Raising a lower bound a few operators at a time: the π electrons of nitrosamine with its N1–H5 bond stretched to 1.15 Å

Nitrosamine (H₂N₂O, SMILES NN=O, with its heavy atoms numbered from the left), with its N1–H5 bond stretched from 1.01 to 1.15 Å. Bond lengths in Å: N1–N2 1.31; N2–O 1.22. We keep 4 electrons in 3 atom-centred combinations of RHF/6-31G* orbitals, and freeze the other 20. They are 1 = p(N1), 2 = p(N2), 3 = p(O).

Let a_p and b_p remove an up and a down electron from orbital p, and E_pq = a_p†a_q + b_p†b_q. Then H = Σ h_pq E_pq + ½ Σ (pq|rs) (E_pq E_rs − δ_qr E_ps) is defined by these rounded integrals, with h_pq = h_qp and (pq|rs) = (qp|rs) = (rs|pq). Any others are set to zero. That can drop small repulsion integrals. With that and the rounding, this H is only a model of the active space. Energies are in millihartree.
h11 = −1616, h22 = −1609, h33 = −1606, h12 = −128, h13 = −1, h23 = −155
(11|11) = 682, (11|22) = 355, (11|33) = 236, (22|22) = 760, (22|33) = 389, (33|33) = 799
(12|12) = 5, (23|23) = 6
(11|12) = −4, (11|13) = 8, (11|23) = −4, (22|12) = −12, (22|23) = −10, (33|12) = −6, (33|13) = 5, (33|23) = −8

E₀ is the lowest energy of this finite-basis H for 4 electrons with total spin 0. ⟨H⟩ is linear in the moments γ_pq = ⟨E_pq⟩ and Γ(pq|rs) = ⟨E_pq E_rs⟩ − δ_qr γ_ps, the spin-free one- and two-electron reduced density matrices (RDMs). As H is real, we can take the state to be real, with γ_pq = γ_qp and Γ(pq|rs) = Γ(rs|pq) = Γ(qp|sr). Minimizing ⟨H⟩ over all values of the moments that meet a chosen set of necessary conditions is a semidefinite program, and gives a lower bound (the variational 2-RDM method, or bootstrap).

Our operators are the excitations E_pq, the triplet excitations M_pq = √6 b_p†a_q, the singlet pairs S_pq = b_q a_p + b_p a_q, the triplet pairs T_pq = √6 a_q a_p, the hole pairs S† and T†, and c_p = √2 a_p and c†. The square roots only clear fractions. Averaging a state over all directions of its spin leaves γ and Γ unchanged, so we always do so, for trial states too. Then γ and Γ determine the averages of our operators' products. Normal ordering gives
⟨E_pq†E_rs⟩ = δ_pr γ_qs + Γ(qp|rs)
⟨M_pq†M_rs⟩ = 3δ_pr γ_qs − Γ(qp|rs) − 2Γ(qs|rp)
⟨S_pq†S_rs⟩ = Γ(pr|qs) + Γ(ps|qr)
⟨T_pq†T_rs⟩ = Γ(pr|qs) − Γ(ps|qr)
⟨c_p†c_q⟩ = γ_pq
For holes, replace γ_pq by 2δ_pq − γ_pq, and add 2δ_pq w_rs + 2δ_rs w_pq − δ_ps w_rq − δ_rq w_ps to each Γ(pq|rs), where w = δ − γ.

The N-representability conditions that we impose are:
- Sum rules, two for the number of electrons and one for the total spin: R = Σ γ_pp − 4, R_pq = Σ_r Γ(pq|rr) − 3γ_pq and V_pq = Σ_r Γ(pr|rq) are zero.
- Box bounds: 0 ≤ γ_pp ≤ 2, 0 ≤ Γ(pp|qq) ≤ 4, and any other γ is within ±1 and Γ within ±2.
- ⟨A†A⟩ ≥ 0 for each single operator A above.
- The square O†O has ⟨O†O⟩ ≥ 0 for every real combination O of the operators in a chosen basis, so that their moment matrix ⟨A†B⟩ is positive semidefinite. It has a block for each type of operator, and the constant 1 counts as type E. Complete blocks give the P (S, T), Q (S†, T†) and G (E, M) conditions. With only two holes, Q alone would already be exact.

This H is small enough to diagonalize, so we do that first. To make a trial state, we take the main kets of the exact lowest state, and optimize and round their amplitudes. This trial state, which we don't normalize, gives an upper bound. In its kets, pq creates the singlet pair a_p†b_q† + a_q†b_p†, and pp creates a_p†b_p†.
ψ = 50|11 33⟩ + 49|11 23⟩ + 27|12 33⟩ − 23|13 22⟩ + 19|11 22⟩ + 7|22 33⟩
Its energy is U ≈ −4508.672, and its correlation energy, counted from the determinant of its most occupied natural orbitals, is 33. The orbitals hold 1.74, 0.90 and 1.36 electrons. By the gap we mean U minus the lower bound, and by a gain or loss a rise or fall of the lower bound. We also solve with complete blocks beforehand, and use that bound and E₀ to judge our progress and decide when to stop.

We start with an empty basis. The bound is then −4925.

At each step we look for single operators or small groups that would rule out the current minimizer, and shortlist them, mainly by cheap estimates that use ψ. We try each candidate by solving again, and keep the one that raises the bound most per operator. Those that we show or work through are picked afterwards: the winner, and a sample that favours large gains and violations. Choices are made before rounding, and ties or very near ties are broken arbitrarily. Gains, losses and computed bounds follow from the rounded gaps, so a very small gain or loss shows as zero. Moments, matrix entries, weights and other diagnostics are each rounded from unrounded values, so they can disagree in the last digits, or show as zero when small. Numbers are computed in floating point unless they are called proved. Proved bounds are rounded outwards, and the windows between them come from the printed numbers, as do percentages. By the minimizer we mean the optimal moments, taken near their analytic centre if they aren't unique.

The dual solution is a certificate: it writes ⟨H⟩ as the bound plus nonnegative terms, such as weighted squares. A term's slack is its value in ψ, so the slacks add up to the gap and show where the bound, or ψ, falls short. In a tight certificate, an operator's square can therefore have a large weight only if the operator nearly annihilates ψ. A certificate's split into squares isn't unique, so squares that we quote in different places can come from different splits.

Step 1. The gap is 416. We try 22 candidates, and show 10.
(a) The minimizer has Γ(12|33) = 2 (0.82 in ψ; coefficient −12 in ⟨H⟩, counting every term with this moment), Γ(23|32) = 1 (0.21 in ψ; coefficient 6 in ⟨H⟩), Γ(11|33) = 2, Γ(13|31) = −1, Γ(13|32) = −1 and Γ(22|33) = 1. For O = T23 − 0.6 T13,
⟨O†O⟩ = [Γ(22|33) − Γ(23|32)] + 0.36[Γ(11|33) − Γ(13|31)] − 1.2[Γ(12|33) − Γ(13|32)] = 0.00 + 1.08 − 3.60 = −2.52, against 0.08 in ψ.
Adding T13 and T23 would constrain Γ(12|33), whose box-bound term has slack 5. They gain 156.
(b) The minimizer has γ12 = 1 (0.52 in ψ; coefficient −256 in ⟨H⟩), γ11 = 2 (1.74 in ψ) and γ22 = 1. For O = c1† + 0.6 c2†,
⟨O†O⟩ = [2 − γ11] + 0.36[2 − γ22] − 1.2γ12 = 0.00 + 0.36 − 1.20 = −0.84, against 0.026 in ψ.
Adding c1† and c2† would constrain γ12, whose box-bound term has slack 134. They gain 156.
Gains from other candidates: the constant and E12 → 79; E21 and E22 → 32; M11 and M12 → 20; M11, M12 and M32 → 30; M11 and M31 → 12; M12 and M22 → 31; M12, M22 and M32 → 41; S22, S23 and S33 → 82.
We keep T13 and T23. To see why T23 and T13 go together, note that T23|12 33⟩ = T13|11 33⟩. These kets have amplitudes 27 and 50 in ψ, so they cancel in T23 − 0.54 T13. Its square averages to 0.041 in ψ, against 0.77 for T23 alone. The new certificate has T13 in the square of T23 − 0.88 T13, with weight 53.

In tables, O combines the new operators, and perhaps some already in the basis, so that its square has a negative average at the minimizer.

Step 2. The gap is 259.6. We try 22 candidates, and show 8.
Terms with most slack, taking at most one from each block: 334(1 − γ23) has 73; the square of T23 − 0.88 T13 with weight 53 has 30; 16(2 − Γ(12|22)) has 28.
The off-diagonal moments that lower the minimizer's energy most, relative to ψ, are γ12 = 0.88 (0.52 in ψ; coefficient −256 in ⟨H⟩), γ23 = 1 (0.78 in ψ; coefficient −310 in ⟨H⟩), Γ(12|22) = 2 (0.26 in ψ; coefficient −24 in ⟨H⟩) and Γ(22|23) = 2 (0.30 in ψ; coefficient −20 in ⟨H⟩).
The minimizer has Γ(13|22) = 2 (−0.49 in ψ; coefficient 0 in ⟨H⟩). For A = M12 and B = M32,
⟨A†A⟩ = 3γ22 − 2Γ(11|22) − Γ(12|21) = 0
⟨A†B⟩ = −Γ(12|23) − 2Γ(13|22) = −6, ⟨B†B⟩ = 3γ22 − 2Γ(22|33) − Γ(23|32) = 0
So O = A + B has ⟨O†O⟩ = −12, against 1.6 in ψ.
Adding M12 and M32 would constrain Γ(12|23) and Γ(13|22), whose box-bound terms have slack 13 + 2 = 15. They gain 2.0. The new minimizer satisfies this square mainly by moving Γ(13|22) from 2 to −1.
Other candidates:
add | O | ⟨O†O⟩ | in ψ | gain
E21, E22 | E22 − 0.9 E21 | −2.7 | 0.79 | 24.7
M11, M12, M32 | M12 + 0.8 M32 − 0.7 M11 | −21 | 1.0 | 28.9
M12, M22 | M12 + 0.8 M22 | −7.7 | 0.28 | 31.7
M12, M22, M32 | M12 + M32 + 0.9 M22 | −31 | <0.1 | 41.5
M22, M32 | M32 + 0.8 M22 | −7.7 | 0.24 | 8.0
S11, S13 | S11 + S13 | −6.1 | 2.9 | 9.0
T12 | T12 − 0.7 T13 | −2.1 | 0.26 | 68.3
We keep T12, which takes a triplet pair from p(N1) and p(N2). Note that T12|11 23⟩ = T13|11 33⟩. These kets have amplitudes 49 and 50 in ψ, so they cancel in T12 − 0.98 T13. Its square averages to 0.50 in ψ, against 1.9 for T12 alone. The new certificate has T12 in the square of T12 − 0.91 T13 + …, with weight 61.

Step 3. The gap is 191.3. We try 22 candidates, and show 7.
Terms with most slack: the square of S22† with weight 36 has 35; the square of T12 − 0.87 T13 − 0.09 T23 with weight 61 has 24.
Off the diagonal, the energy is lowered most by Γ(12|22) = 2 (0.26 in ψ; coefficient −24 in ⟨H⟩), γ23 = 0.91 (0.78 in ψ; coefficient −310 in ⟨H⟩), Γ(22|23) = 2 (0.30 in ψ; coefficient −20 in ⟨H⟩) and Γ(11|13) = −2 (−0.34 in ψ; coefficient 16 in ⟨H⟩).
The minimizer has Γ(11|12) = −2 (0.48 in ψ; coefficient −8 in ⟨H⟩), γ11 = 1.82, γ12 = 0.42, γ22 = 1, Γ(11|11) = 1.64, Γ(11|22) = 1.82 and Γ(12|21) = −0.64. For O = M11 − M12,
⟨O†O⟩ = [3γ11 − 3Γ(11|11)] + [3γ22 − 2Γ(11|22) − Γ(12|21)] − 2[3γ12 − 3Γ(11|12)] = 0.54 + 0.00 − 14.52 = −13.98, against 0.9 in ψ.
Adding M11 and M12 would constrain Γ(11|12), whose box-bound term has slack 10. They gain 14.5.
Other candidates:
add | O | ⟨O†O⟩ | in ψ | gain
E21, E22, E31 | E21 − 0.9 E22 + 0.8 E31 | −6.3 | 0.54 | 42.2
M11, M12, M32 | M11 − M12 − 0.7 M32 | −24 | 1.1 | 35.6
M12, M22, M32 | M12 + M22 + M32 | −28 | <0.1 | 48.4
S12, S22 | S22 − 0.9 S12 | −6.2 | 0.40 | 28.2
S11†, S12†, S13† | S11† + 0.9 S12† + 0.8 S13† | −17 | <0.1 | 33.0
S12†, S22† | S22† − 0.9 S12† | −5.4 | 2.2 | 22.2
We keep M12, M22 and M32. The operator M22 + 2.1 M12 puts an electron into the bonding combination of p(N2) and p(N1), φ2 + 2.1φ1 (where φ_p is orbital p), which already holds 1.99 electrons. So its square averages to only 0.089 in ψ, against 1.8 for M22 alone. The new certificate has M22 in the square of M12 + 0.25 M32 + 0.12 M22, with weight 22, and its cross terms with M22 supply −16 of the coefficient −24 of Γ(12|22) in ⟨H⟩.

Step 4. The gap is 142.9. We try 22 candidates, and show 12.
Terms with most slack: the square of S22† with weight 37 has 37; the square of T12 − 0.85 T13 − 0.14 T23 with weight 62 has 25.
(a) The minimizer has Γ(11|13) = −2 (−0.34 in ψ; coefficient 16 in ⟨H⟩), Γ(13|33) = 1.23 (−0.29 in ψ; coefficient 10 in ⟨H⟩), γ11 = 1.82, γ13 = −0.39, γ33 = 1.17, Γ(11|11) = 1.64, Γ(11|33) = 1.99, Γ(13|31) = −0.98 and Γ(33|33) = 0.35. For O = M31 − 0.9 M11 + 0.6 M33,
⟨O†O⟩ = [3γ11 − 2Γ(11|33) − Γ(13|31)] + 0.81[3γ11 − 3Γ(11|11)] + 0.36[3γ33 − 3Γ(33|33)] + 5.4Γ(11|13) + 1.2[3γ13 − 3Γ(13|33)] + 1.08[Γ(11|33) + 2Γ(13|31)] = 2.46 + 0.44 + 0.89 − 10.80 − 5.83 + 0.03 = −12.81, against 1.0 in ψ.
Adding M11, M31 and M33 gains 23.1, and separately they gain 13.5, 4.6 and 13.5.
(b) The minimizer has Γ(23|23) = −2 (0.19 in ψ; coefficient 6 in ⟨H⟩), γ22 = 1.01, Γ(22|33) = 1.18 and Γ(23|32) = 0.64. For O = M23 − M32,
⟨O†O⟩ = [3γ33 − 2Γ(22|33) − Γ(23|32)] + [3γ22 − 2Γ(22|33) − Γ(23|32)] + 6Γ(23|23) = 0.51 + 0.03 − 12.00 = −11.46, against 3.5 in ψ.
Adding M23 gains 31.3.
(c) The minimizer has Γ(11|12) = −0.82 (0.48 in ψ; coefficient −8 in ⟨H⟩), γ12 = 0.42, Γ(11|22) = 1.83 and Γ(12|21) = −0.65. For O = M12 − 0.9 M11,
⟨O†O⟩ = [3γ22 − 2Γ(11|22) − Γ(12|21)] + 0.81[3γ11 − 3Γ(11|11)] − 1.8[3γ12 − 3Γ(11|12)] = 0.02 + 0.44 − 6.70 = −6.24, against 0.74 in ψ.
Adding M11 gains 13.5.
Gains from other candidates: E11 and E13 → 9.5; E12, E13 and E33 → 19.6; M11 and M31 → 23.1; M21 → 10.1; M31 and M33 → 23.1; M33 → 13.5; S22 and S33 → 11.5; S11†, S12† and S13† → 23.1; S22† and S33† → 12.0.
We keep M23, which moves an electron from p(O) to p(N2) and flips its spin. Note that M22|11 23⟩ = M23|11 33⟩. These kets have amplitudes 49 and 50 in ψ, so they cancel in M22 − 0.98 M23. Its square averages to 0.84 in ψ, against 1.8 for M22 alone. The new certificate has M23 in the square of M23 − 0.61 M22 − 0.04 M32, with weight 26, and its cross terms with M23 supply −96 of the coefficient −310 of γ23 in ⟨H⟩.

Step 5. The gap is 111.6. We try 22 candidates, and show 9.
Slack in each block or other part of the certificate, leaving out any that rounds to zero: box bounds 34, single operators 18, M 36, T 24.
Off the diagonal, the energy is lowered most by Γ(11|13) = −2 (−0.34 in ψ; coefficient 16 in ⟨H⟩), γ12 = 0.61 (0.52 in ψ; coefficient −256 in ⟨H⟩) and Γ(23|33) = 1.78 (0.60 in ψ; coefficient −16 in ⟨H⟩).
The minimizer has Γ(11|13) = −2 (−0.34 in ψ; coefficient 16 in ⟨H⟩), γ11 = 1.61, γ13 = −0.51, γ33 = 1.34, Γ(11|11) = 1.21 and Γ(13|31) = −0.89. For O = E13 + 0.6 E11,
⟨O†O⟩ = [γ33 + Γ(13|31)] + 0.36[γ11 + Γ(11|11)] + 1.2[γ13 + Γ(11|13)] = 0.45 + 1.02 − 3.01 = −1.54, against 0.66 in ψ.
Adding E11 and E13 gains 8.4.
Other candidates:
add | O | ⟨O†O⟩ | in ψ | gain
M11 | M11 − 0.8 M32 − 0.7 M23 | −10 | 0.3 | 31.4
M21 | M12 − 0.9 M21 | −9.2 | 3.0 | 58.9
M33 | M23 + 0.9 M33 | −7.0 | 0.04 | 31.4
S11, S13, S22 | S11 + 0.9 S22 + 0.7 S13 | −9.3 | 4.0 | 16.0
S23, S33 | S23 − S33 | −4.1 | 0.36 | 8.3
S11†, S12†, S13† | S11† + S13† + 0.8 S12† | −13 | <0.1 | 21.6
S11†, S22† | S11† + S22† | −8.0 | 1.3 | 10.0
S22†, S23† | S22† + 0.6 S23† | −0.92 | 0.17 | 44.5
We keep M21, which moves an electron from p(N1) to p(N2) and flips its spin.

Step 6. The gap is 52.7. We try 22 candidates, and show 11.
Terms with most slack: 6.0(2 + Γ(11|13)) has 10; the square of S33† with weight 67 has 10.
(a) The minimizer has Γ(23|33) = 1.67 (0.60 in ψ; coefficient −16 in ⟨H⟩), Γ(22|33) = 1.18, Γ(23|32) = 0.16 and Γ(33|33) = 0.66. For O = S23 − S33,
⟨O†O⟩ = [Γ(22|33) + Γ(23|32)] + 2Γ(33|33) − 4Γ(23|33) = 1.34 + 1.32 − 6.68 = −4.02, against 0.36 in ψ.
Adding S23 and S33 gains 8.0.
(b) The minimizer has Γ(11|23) = 0.32 (1.44 in ψ; coefficient −8 in ⟨H⟩) and Γ(12|31) = −2 (−0.90 in ψ; coefficient 0 in ⟨H⟩). For A = S12† and B = S13†,
⟨A†A⟩ = 2 − γ11 − γ22 + Γ(11|22) + Γ(12|21) = 0.33
⟨A†B⟩ = −γ23 + Γ(11|23) + Γ(12|31) = −2.45, ⟨B†B⟩ = 2 − γ11 − γ33 + Γ(11|33) + Γ(13|31) = 0.34
So O = A + B has ⟨O†O⟩ = −4.2, against 0.01 in ψ.
Adding S12† and S13† would constrain Γ(12|31), whose box-bound term has slack 9. They gain 8.5.
(c) The minimizer has Γ(12|31) = −2 (−0.90 in ψ; coefficient 0 in ⟨H⟩), Γ(11|23) = 0.32 (1.44 in ψ; coefficient −8 in ⟨H⟩), γ11 = 1.66, γ22 = 1.01, γ33 = 1.33, Γ(11|11) = 1.32 and Γ(23|23) = 0.19. For O = M11 − 0.8 M32 − 0.7 M23,
⟨O†O⟩ = [3γ11 − 3Γ(11|11)] + 0.64[3γ22 − 2Γ(22|33) − Γ(23|32)] + 0.49[3γ33 − 2Γ(22|33) − Γ(23|32)] + 3[Γ(11|23) + 2Γ(12|31)] − 3.36Γ(23|23) = 1.02 + 0.33 + 0.72 − 11.04 − 0.64 = −9.61, against 0.3 in ψ.
Adding M11 would constrain Γ(12|31), whose box-bound term has slack 9. It gains 13.7.
Gains from other candidates: E11, E13 and E33 → 9.6; E12, E13 and E33 → 18.4; E21 and E31 → 8.1; M11, M31 and M33 → 28.7; M13 → 13.7; M33 → 13.7; S11† and S13† → 9.6; S11†, S13† and S33† → 29.3.
We keep M11, which flips the spin in p(N1). The new certificate has M11 in the square of M22 − 0.74 M23 + 0.55 M32 + 0.11 M11 + …, with weight 62.

Step 7. The gap is 39.0. We try 22 candidates.
Slack by part: box bounds 9.9, single operators 13.3, M 10.2, T 5.6.
Off the diagonal, the energy is lowered most by Γ(11|13) = −2 (−0.34 in ψ; coefficient 16 in ⟨H⟩), γ12 = 0.57 (0.52 in ψ; coefficient −256 in ⟨H⟩) and Γ(12|22) = 0.33 (0.26 in ψ; coefficient −24 in ⟨H⟩).
As a check, we then solve for each operator not yet in block M, with these gains: M13 → 18.8; M31 → 15.0; M33 → 0.0.
The best of these is also the best of our candidates. We keep M13, which moves an electron from p(O) to p(N1) and flips its spin. The operator M13 + 0.5 M23 puts an electron into the bonding combination of p(N1) and p(N2), φ1 + 0.5φ2, which already holds 1.99 electrons. So its square averages to only 0.027 in ψ, against 0.46 for M13 alone. The new certificate has M13 in the square of M13 + 0.58 M23 − 0.45 M12 − 0.24 M22 + …, with weight 58, and its cross terms with M13 supply −157 of the coefficient −310 of γ23 in ⟨H⟩.

If a square averages to −v at the minimizer, forcing it up to zero should raise the bound by about kv²/2, where k is its stiffness. A new operator often gains more than that, since it allows other squares too. One extra solve gives the stiffness of every square: 1/k = gᵀ(∇²Φ)⁻¹g, where g is the gradient of that average with respect to the independent moments, and Φ = −μ Σ log det is the interior-point solver's barrier, summed over the blocks and scalar inequalities, at the central path's point with μ = gap/200. These estimates can be a poor guide, so we leave them out at steps where box bounds account for much of the gap.

Step 8. The gap is 20.24. We try 15 candidates, and show 6.
Terms with most slack: the square of M32 + 0.53 M22 − 0.36 M13 + 0.34 M11 + … with weight 95 has 8; the square of S33† with weight 46 has 7.
Off the diagonal, the energy is lowered most by γ12 = 0.56 (0.52 in ψ; coefficient −256 in ⟨H⟩) and Γ(12|22) = 0.31 (0.26 in ψ; coefficient −24 in ⟨H⟩).
The minimizer has Γ(11|11) = 1.31 (1.50 in ψ) and Γ(33|33) = 0.71 (0.78 in ψ). For A = S33†, B = S11† and C = S23†,
⟨A†A⟩ = 4 − 4γ33 + 2Γ(33|33) = 0
⟨A†B⟩ = 2Γ(13|13) = 0, ⟨B†B⟩ = 4 − 4γ11 + 2Γ(11|11) = 0
⟨A†C⟩ = −2γ23 + 2Γ(23|33) = −0.39, ⟨B†C⟩ = 2Γ(12|13) = −0.29, ⟨C†C⟩ = 2 − γ22 − γ33 + Γ(22|33) + Γ(23|32) = 0.94
So O = A + 0.7B + 0.5C has ⟨O†O⟩ = −0.36, against less than 0.001 in ψ.
Adding S11†, S23† and S33† would give the enlarged matrix the lowest eigenvalue −0.20, whose eigenvector's square has stiffness 0.019, which suggests a gain of less than 0.01. They gain 19.43.
Other candidates:
add | lowest eigenvector of the enlarged matrix | eigenvalue −v | eigenvector's square in ψ | k | kv²/2 | gain
M31 | 0.6 M31 − 0.5 M32 + 0.5 M21 − 0.3 M13 + … | −0.26 | 0.062 | 0.037 | <0.01 | 14.50
S12†, S33† | 0.9 S33† + 0.4 S12† | −0.087 | 0.015 | 3100 | 12 | 6.48
S13†, S33† | 0.9 S33† − 0.3 S13† | −0.052 | 0.040 | 570 | 0.77 | 1.25
S22†, S23† | 0.7 S22† + 0.7 S23† | −0.050 | 0.010 | 1400 | 1.8 | 2.08
S23†, S33† | 0.9 S33† + 0.3 S23† | −0.14 | 0.001 | 1200 | 12 | 17.36
We keep M31, which moves an electron from p(N1) to p(O) and flips its spin. The operator M31 − 1.6 M11 puts an electron into the combination of orbitals φ3 − 1.6φ1, which already holds 1.97 electrons. So its square averages to only 0.21 in ψ, against 1.6 for M31 alone. The new certificate has M31 in the square of M32 − 0.63 M31 + 0.5 M22 + 0.25 M11 + …, with weight 105.

Step 9. The gap is 5.74. We try 14 candidates, and show 8.
(a) The minimizer has γ33 = 1.387 (1.356 in ψ), γ22 = 0.92, Γ(22|22) = 0.28, Γ(23|23) = 0.169 and Γ(33|33) = 0.812. For O = S33† − 0.4 S22†,
⟨O†O⟩ = [4 − 4γ33 + 2Γ(33|33)] + 0.16[4 − 4γ22 + 2Γ(22|22)] − 1.6Γ(23|23) = 0.076 + 0.141 − 0.270 = −0.053, against 0.0004 in ψ.
Adding S22† and S33† would give eigenvalue −0.045 and stiffness 1200, so we expect 1.2. They gain 2.25.
(b) The minimizer has γ23 = 0.763, Γ(22|33) = 1.06, Γ(23|32) = 0.15 and Γ(23|33) = 0.590. For O = S33† + 0.4 S23†,
⟨O†O⟩ = [4 − 4γ33 + 2Γ(33|33)] + 0.16[2 − γ22 − γ33 + Γ(22|33) + Γ(23|32)] + 0.8[2Γ(23|33) − 2γ23] = 0.076 + 0.144 − 0.277 = −0.057, against 0.0001 in ψ.
Adding S23† and S33† would give eigenvalue −0.050 and stiffness 1000, so we expect 1.3. They gain 4.21.
(c) The minimizer has Γ(11|11) = 1.39 (1.50 in ψ) and γ33 = 1.387 (1.356 in ψ). For A = S33†, B = S11† and C = S23†,
⟨A†A⟩ = 4 − 4γ33 + 2Γ(33|33) = 0.08
⟨A†B⟩ = 2Γ(13|13) = 0.04, ⟨B†B⟩ = 4 − 4γ11 + 2Γ(11|11) = 0
⟨A†C⟩ = −2γ23 + 2Γ(23|33) = −0.35, ⟨B†C⟩ = 2Γ(12|13) = −0.19, ⟨C†C⟩ = 2 − γ22 − γ33 + Γ(22|33) + Γ(23|32) = 0.91
So O = A + 0.8B + 0.5C has ⟨O†O⟩ = −0.13, against less than 0.001 in ψ.
Adding S11†, S23† and S33† would give eigenvalue −0.069 and stiffness 2100, so we expect 5.0. They gain 5.71.
Gains from other candidates: S11† and S12† → 4.79; S11†, S12† and S33† → 5.13; S11† and S13† → 3.92; S11† and S23† → 5.23; S12† and S33† → 2.30.
We keep S11† and S23†. Note that S11†|22 33⟩ = −S23†|11 23⟩. These kets have amplitudes 7 and 49 in ψ, so they cancel in S11† + 0.14 S23†. Its square averages to 0.00001 in ψ, against 0.019 for S11† alone. The new certificate has S23† in the square of S11† + 0.14 S23†, with weight 201.

Step 10. The gap is 0.511. We try 5 candidates, and show 3.
Slack by part: M 0.50, S† 0.01.
(a) The minimizer has Γ(11|11) = 1.465 (1.498 in ψ). For A = S11† and B = S12†,
⟨A†A⟩ = 4 − 4γ11 + 2Γ(11|11) = 0.017
⟨A†B⟩ = −2γ12 + 2Γ(11|12) = −0.095, ⟨B†B⟩ = 2 − γ11 − γ22 + Γ(11|22) + Γ(12|21) = 0.30
So O = A + 0.3B has ⟨O†O⟩ = −0.013, against 0.0005 in ψ.
Adding S12† would give eigenvalue −0.022 and stiffness 1200, so we expect 0.29. It gains 0.406.
(b) The minimizer has γ33 = 1.369 (1.356 in ψ). For A = S33† and B = S23†,
⟨A†A⟩ = 4 − 4γ33 + 2Γ(33|33) = 0.103
⟨A†B⟩ = −2γ23 + 2Γ(23|33) = −0.359, ⟨B†B⟩ = 2 − γ22 − γ33 + Γ(22|33) + Γ(23|32) = 0.93
So O = A + 0.4B has ⟨O†O⟩ = −0.035, against 0.0001 in ψ.
Adding S33† would give eigenvalue −0.039 and stiffness 590, so we expect 0.45. It gains 0.486.
(c) The minimizer has Γ(23|32) = 0.192 (0.214 in ψ; coefficient 6 in ⟨H⟩) and γ22 = 0.903 (0.899 in ψ). For A = S22† and B = S23†,
⟨A†A⟩ = 4 − 4γ22 + 2Γ(22|22) = 0.969
⟨A†B⟩ = −2γ23 + 2Γ(22|23) = −0.956, ⟨B†B⟩ = 2 − γ22 − γ33 + Γ(22|33) + Γ(23|32) = 0.929
So O = A + B has ⟨O†O⟩ = −0.014, against 0.0004 in ψ.
Adding S22† would give eigenvalue −0.012 and stiffness 660, so we expect 0.048. It gains 0.058.
We keep S33†, which puts a singlet pair into p(O). Note that S33†|11 22⟩ = −S23†|11 23⟩. These kets have amplitudes 19 and 49 in ψ, so they cancel in S33† + 0.39 S23†. Its square averages to less than 0.0001 in ψ, against 0.14 for S33† alone. The new certificate has S33† in the square of S33† + 0.4 S23† + 0.13 S11†, with weight 112, and its cross terms with S33† supply −179 of the coefficient −310 of γ23 in ⟨H⟩.

With 14 operators added, the bound is −4508.697 and the gap is 0.025. We stop here, because little is left to gain in this way.

Completing every block, which gives all of P, Q and G, would leave a gap of 0.025. Adding the T1 and T2 conditions as well, ⟨O†O + OO†⟩ ≥ 0 for every cubic O, would leave 0.025.

Call an orbital full if it holds over 1.5 electrons in ψ, empty if under 0.5, and otherwise half-full. This is what the bound loses when a whole class of operators is taken out of the basis, leaving aside the constant and any linear operators:
block | takes electrons from | puts them into | operators | loss
M | full | full | 1 | 10.78
M | half-full | full | 2 | 34.8
M | full | half-full | 2 | 21.82
M | half-full | half-full | 3 | 132.3
S† | – | full, full | 1 | 1.509
S† | – | half-full, half-full | 2 | 5.71
T | full, half-full | – | 2 | 0.000
T | half-full, half-full | – | 1 | 0.000

Every eigenstate is also stationary, with ⟨[H, E_pq]⟩ = 0, which is linear in the same moments. For example, [E_pq, E_rs] = δ_qr E_ps − δ_ps E_rq gives
⟨[H, E13]⟩ = γ11 + 155γ12 − 10γ13 − 128γ23 − γ33 − 8Γ(11|11) + 4Γ(11|12) + 446Γ(11|13) − 4Γ(11|23) + 3Γ(11|33) + 2Γ(12|13) + 10Γ(12|22) − Γ(12|23) + 2Γ(12|31) − Γ(12|32) + 8Γ(12|33) + 3Γ(13|13) − 34Γ(13|22) + 4Γ(13|23) + 3Γ(13|31) + 4Γ(13|32) − 563Γ(13|33) − 12Γ(22|23) − 6Γ(23|33) + 5Γ(33|33).
This is what the most violated of these conditions would have gained at step 1, where the gap was 416 and our choice gained 156:
condition | value at the minimizer | gain
⟨[H, E12]⟩ = 0 | −1265 | 21
⟨[H, E13]⟩ = 0 | −951 | 5
⟨[H, E23]⟩ = 0 | 800 | 4
Imposing them for all p and q gains 30 at that step, 0.000 with the final basis, and 0.000 with complete blocks.

For a proof in whole numbers, we take the conditions that we chose, and leave out operators or split blocks wherever that loses little. We then search for whole numbers near their sum-of-squares certificate for 400⟨H⟩, by lattice reduction and simulated annealing, having found nothing good enough for 10⟨H⟩, 20⟨H⟩, 40⟨H⟩ or 100⟨H⟩. Each Gram matrix Z below is given by its lower triangle. It is positive semidefinite, since in Gaussian elimination every pivot is positive, and so Σ Z_AB ⟨A†B⟩ ≥ 0.

M11: 29438
M23: −13077 26258
M32: 4215 −400 23883
M22: 15158 −20788 8918 23587
M12: −5283 1729 4376 5453 18906
M13: 4910 9531 −4715 −6278 −5820 14327
M21: 3710 8876 −1729 −5959 −333 7028 6389
M31: −5310 4715 −10837 −6307 896 3978 2012 6387
Pivots: 29438, 20449, 23173, 3524, 6515, 0.16, 0.17, 0.05

S11†: 68321
S33†: 5967 45665
S23†: 11886 18205 8596
Pivots: 68321, 45144, 0.08

Sum rules: −332586 R + 55724 R11 − 10024 R12 + 27838 R13 + 167182 R22 − 36156 R23 + 80104 R33 + 32348 V11 − 2612 V12 − 23838 V13 + 55579 V22 − 43064 V23 − 11634 V33
Subtract the averages of all these from 400⟨H⟩. For example, these coefficients of 400⟨H⟩ split as follows:
γ12: −102400 = −132474 (M) + 30072 (sum rules) + 2 (remainder)
γ23: −124000 = −159648 (M) − 72820 (S†) + 108468 (sum rules)
Γ(11|23): −3200 = 32956 (M) − 36156 (sum rules)
Γ(12|22): −9600 = 3036 (M) − 12636 (sum rules)
Γ(12|33): −4800 = 5224 (M) − 10024 (sum rules)
Γ(23|33): −6400 = 72820 (S†) − 79220 (sum rules)
The remainder is −1803480 + 2γ12 − 2γ13 − γ33 − 2Γ(11|12) + 2Γ(12|12) + 2Γ(12|23), which by the box bounds is at least −1803498.
So E₀ ≥ −1803498/400. The computed bound was −4508.697, so this shorter proof gives up 0.048.

With the trial state, we have proved −4508.745 ≤ E₀ ≤ −4508.671, a window of 0.074, or 0.22% of ψ's correlation energy. Our earlier diagonalization gave E₀ ≈ −4508.697, so the lower bound is off by 0.048 and the upper by 0.026.